Sum-rule bounds on the polarizability of HOB

HOB is linear, in the order H–O–B along z. It has O–H = 0.96 Å and O–B = 1.28 Å. Ĥ is the Coulomb Hamiltonian of 8 electrons (6 more are frozen) in 8 orbitals: 4σ² 1π⁴ 5σ² of Hartree–Fock (RHF) in aug-cc-pVDZ, and the 4 virtual combinations spanning their coupled response to an electric field along x. Its rounded integrals define a finite-basis problem, not the continuum one. Energies are in Eh, with totals counted from E(RHF) = −100.106 Eh. The Fock levels are 4σ −0.885 (64% on O), 1π −0.602 (88% on O), 5σ −0.360 (97% on B), v₁ 0.116, v₂ 0.303, v₃ 0.451 and v₄ 0.506. Percentages are uncertified weights of orbitals on atoms and, below, of vectors in excitations i → a of the RHF determinant (only the largest are listed).

ψ is the lowest of 480 ¹A₁ states (in C₂v). An excited state n, at ω above it, has strength s = |⟨n|X|ψ⟩|², where X sums the electrons' coordinates. Bound α_xx = 2Σs/ω in atomic units, from the sums m_k = Σsωᵏ, which are expectation values in ψ, and a sharp floor under ω. Bounds are rounded outwards. Widths are taken from the printed bounds; other table entries, intermediate steps and diagnostics use unrounded values.

X takes ψ into 444 excited ¹B₁ states, as 51% 5σ → v₁, 23% 1π → v₂ and 13% 1π → v₄. The lowest (98% 5σ → v₁) has ω ≥ Δ = 0.257. Both ψ and Δ come from an untimed diagonalization, and are then verified. The sums are m₀ = 4.59880, m₁ = 2.46688, m₂ = 1.70904 and m₃ = 1.39266. Putting every ω at Δ gives Unsöld's α_xx ≤ 2m₀/Δ = 9.1976/0.257 ≈ 35.8. The mean is a₁ = m₁/m₀ = 0.53642, so by convexity α_xx ≥ 9.1976/0.53642 ≈ 17.1. With the variance b₁² = m₂/m₀ − a₁² ≈ 0.08388, the worst case is a 2×2 matrix with elements a₁, b₁ and a* that has one level at Δ. That needs a* = 0.257 + 0.08388/(0.53642 − 0.257) ≈ 0.5572, so α_xx ≤ 9.1976/(0.53642 − 0.08388/0.5572) ≈ 23.9. From m₃ the true element is a₂ ≈ 0.6973, and 9.1976/(0.53642 − 0.08388/0.6973) ≈ 22.1 is a lower bound again. In general the sums through m_2k fix k Lanczos steps, and α_xx = 2m₀/(a₁ − b₁²/(a₂ − b₂²/…)). As the derivatives of 1/ω alternate in sign, this is too low when cut off after a_k (Gauss), and too high when closed by the a* that puts a pole at Δ (Radau):
k | a_k | b_k | a* | α_xx ≥ | ≤ | width/middle
1 | 0.5364 | 0.2896 | 0.5572 | 17.1 | 23.9 | 33%
2 | 0.6973 | 0.3352 | 1.059 | 22.1 | 23.4 | 5.7%
3 | 1.517 | 0.7735 | 1.563 | 22.88 | 23.22 | 1.5%
4 | 2.177 | 1.049 | 2.049 | 23.098 | 23.194 | 0.41%
5 | 2.625 | 1.175 | 2.656 | 23.165 | 23.190 | 0.11%
6 | 3.999 | 1.474 | 1.874 | 23.1798 | 23.1876 | 0.034%
7 | 3.951 | 2.127 | 2.435 | 23.1826 | 23.1864 | 0.016%

The 7 steps take 2 ms. At k = 2, Gauss puts the rounded strengths 2.915 at 0.316 and 1.684 at 0.917, and Radau 2.197 at 0.257, 2.192 at 0.744 and 0.210 at 1.292. The uncertified spectrum's main lines are 2.13 at 0.258 (98% 5σ → v₁), 0.836 at 0.599 (89% 1π → v₂) and 0.784 at 0.804 (92% 1π → v₄). Radau's pole at Δ gives 73% of its bound, and the real level 71% of α_xx. The upper side has 11% of the unrounded slack. The oscillator strengths sum to 2m₁ = 4.93, against 8 active electrons.

For comparison, coupled Hartree–Fock with all electrons and all of aug-cc-pVDZ gives α_xx = 23.4 (uncertified). At a frequency ν < 0.257, 2/ω becomes 1/(ω − ν) + 1/(ω + ν). At k = 7, the ν² coefficient of α_xx lies in [262.19, 262.82], and α_xx(ν) in:
ν | k = 1 | k = 2 | k = 7
0.077 | [17.5, 25.8] | [23.2, 25.1] | [24.8825, 24.8912]
0.15 | [18.6, 33.6] | [27.5, 32.4] | [31.954, 32.007]
0.23 | [21.0, 98.9] | [43.0, 92.8] | [87.9, 90.1]

Changing O–B from 1.28 Å, with new orbitals:
O–B | Δ | m₀ | a₁ | b₁ | α_xx at k = 1 | at k = 7
1.10 Å | 0.251 | 4.676 | 0.5299 | 0.318 | [17.6, 25.7] | [25.0960, 25.0997]
1.50 Å | 0.264 | 4.531 | 0.5367 | 0.258 | [16.8, 22.4] | [21.5353, 21.5395]
1.70 Å | 0.271 | 4.519 | 0.5309 | 0.233 | [17.0, 21.7] | [20.7220, 20.7264]
2.00 Å | 0.276 | 4.543 | 0.5129 | 0.207 | [17.7, 21.7] | [20.6050, 20.6094]

So α_xx falls at each step from 1.10 Å to 2.00 Å.